The π population of S6 in tetrathiafulvalene from energy bounds alone

Tetrathiafulvalene, C₆H₄S₄, has the SMILES C1=CSC(=C2SC=CS2)S1, whose order numbers its heavy atoms. It is held planar, with these (y, z) in Å and their images under y → −y and z → −z: C1 (0.67, −3.15), S3 (−1.46, −1.62), C4 (0, −0.67). Hydrogens lie on the outer bisectors, with C–H = 1.09 Å. Ĥ is the Coulomb Hamiltonian of 14 π electrons (90 more are frozen) in 10 orbitals: π₁² π₂² π₃² π₄² π₅² π₆² π₇² of Hartree–Fock (RHF) in 6-31G, and the 3 virtual π combinations closest to the STO-3G space. Its rounded integrals define a finite-basis problem, not the continuum one. Energies are in mEh, with totals counted from E(RHF) = −1819.230 Eh. The Fock levels are π₁ −581 (21% each on C4 and C5), π₂ −528, π₃ −438 (17% each on C4 and C5), π₄ −418, π₅ −401, π₆ −338, π₇ −245, π₈ 240 (42% each on C4 and C5), π₉ 243 and π₁₀ 244. Percentages are uncertified weights of orbitals on atoms and, below, of vectors in excitations i → a of the RHF determinant (only the largest are listed).

ψ is the lowest of 1280 ¹Ag states (in D₂h), and A is the π population of S6, the number of electrons in its atomic orbital, averaged over its D₂h images. Operators are projected on these states. Atomic orbitals are the valence STO-3G functions, projected on the active orbitals and Löwdin-orthogonalized. Enclose ⟨A⟩ in ψ from the concavity of the lowest energy of Ĥ + λA, using a sharp floor under the second level and these trial states, found anew at each λ in fixed orbitals: configuration interaction truncated by excitation rank. Bounds are rounded outwards. Widths are taken from the printed bounds; other table entries, intermediate steps and diagnostics use unrounded values.

As exceptions, the worked example's bounds on ⟨A⟩, its δ, each λ* and ratios quoted in the text come from the printed numbers. The Ritz bound U is rounded up, and Temple's L down.

Shell by shell, RHF gives 2×0.1017 (π₁) + 2×0.1138 (π₂) + 2×0.0009 (π₃) + 2×0.2322 (π₄) + 2×0.2297 (π₅) + 2×0.0984 (π₆) + 2×0.1474 (π₇) ≈ 1.848. A's spectrum lies between A₋ = 0.5 and A₊ = 2. With ψ as a trial state, the lowest ¹Ag level of Ĥ + λ(A − 1.85) obeys E₀(λ) ≤ E₀(0) + λ(⟨A⟩ − 1.85). So ⟨A⟩ is enclosed by a Ritz bound U ≥ E₀(0) and Temple's L = E − σ²/(β − E) ≤ E₀(±λ), where E and σ are a trial state's mean energy and spread. β is the second level (at λ = 0, 12% π₆ π₇ → π₉ π₁₀) rounded down, and is proved by an untimed Cholesky factorization after lifting the lowest state. λ is in mEh.

CISDT (302 functions) has U = −78.9. At λ = 500, L = −98.87 − 81.055²/(227 + 98.87) ≈ −119.1, so ⟨A⟩ ≥ 1.85 + (−119.1 + 78.9)/500 ≈ 1.76. At λ = −500, L = −96.51 − 89.993²/(296 + 96.51) ≈ −117.2, so ⟨A⟩ ≤ 1.85 + (−78.9 + 117.2)/500 ≈ 1.93.
λ | E | σ | β | L | ⟨A⟩
−2000 | −238.4 | 108 | 156 | −268.2 | ≤ 1.95
−1000 | −134.0 | 94.0 | 261 | −156.4 | ≤ 1.93
−500 | −96.5 | 90.0 | 296 | −117.2 | ≤ 1.93
−200 | −82.7 | 88.0 | 306 | −102.7 | ≤ 1.97
−100 | −80.2 | 87.3 | 307 | −100.0 | ≤ 2.07
0 | −79.0 | 86.5 | 305 | −98.5 | –
100 | −79.2 | 85.6 | 297 | −98.7 | ≥ 1.65
200 | −81.0 | 84.6 | 283 | −100.8 | ≥ 1.74
500 | −98.9 | 81.1 | 227 | −119.1 | ≥ 1.76
1000 | −186.7 | 80.9 | 51 | −214.3 | ≥ 1.71
2000 | −650.3 | 153 | −582 | −995.1 | ≥ 1.39

Summed over excited states, the uncertified curvature −E₀″(0) is χ = 2×0.129²/394 (75% π₆ → π₈) + 2×0.0912²/447 (46% π₅ → π₁₀) + 2×0.0709²/551 (63% π₂ → π₈) + … ≈ 0.000144. If the uncertainty δ = U − L(0) = 19.6 and χ stayed constant, ±λ would give a width of 2δ/λ + χλ, which is least, 0.15, at λ* = √(39.2/0.000144) ≈ 520. Of the actual 0.17, rounding aside, about 48% comes from curvature, 38% from the errors of L and the rest from the error of U.

For each trial space, trying round λ in a range set by λ*, the excitation gap and A's spread, and with the width in units of 0.00852, the distance from RHF's 1.84834 to the uncertified true 1.85686:
trial | dimension | ms each | δ | λ* | best λ tried | lower | upper | width
RHF | 1 | <0.1 | 200 | 1700 | 500, −1000 | 1.23 | A₊ | 90
CISD | 72 | 0.6 | 20 | 530 | ±500 | 1.75 | 1.94 | 22
CISDT | 302 | 4 | 20 | 520 | ±500 | 1.76 | 1.93 | 20
CISDTQ | 779 | 52 | 0.64 | 94 | ±100 | 1.842 | 1.871 | 3.4
CISDTQ5 | 1141 | 270 | 0.59 | 91 | ±100 | 1.843 | 1.870 | 3.2

From CISDT to CISDTQ5, δ shrinks 34-fold and the width 6.3-fold. Every interval contains the RHF value, 1.8483, so the direction of the correlation shift is not decided. Of the uncertified shift, 0.0085, changes of occupation (chiefly π₃ −0.068, π₇ −0.061, π₈ +0.078, π₉ +0.077 and π₁₀ +0.077) supply −0.0143. The other 0.0228 is off-diagonal, A_pq times the density matrix, with its largest terms from π₁–π₇ (2×0.122×0.0365 ≈ 0.0089), π₂–π₆ (2×0.106×0.0341 ≈ 0.0072) and π₆–π₈ (2×0.0609×0.0220 ≈ 0.0027).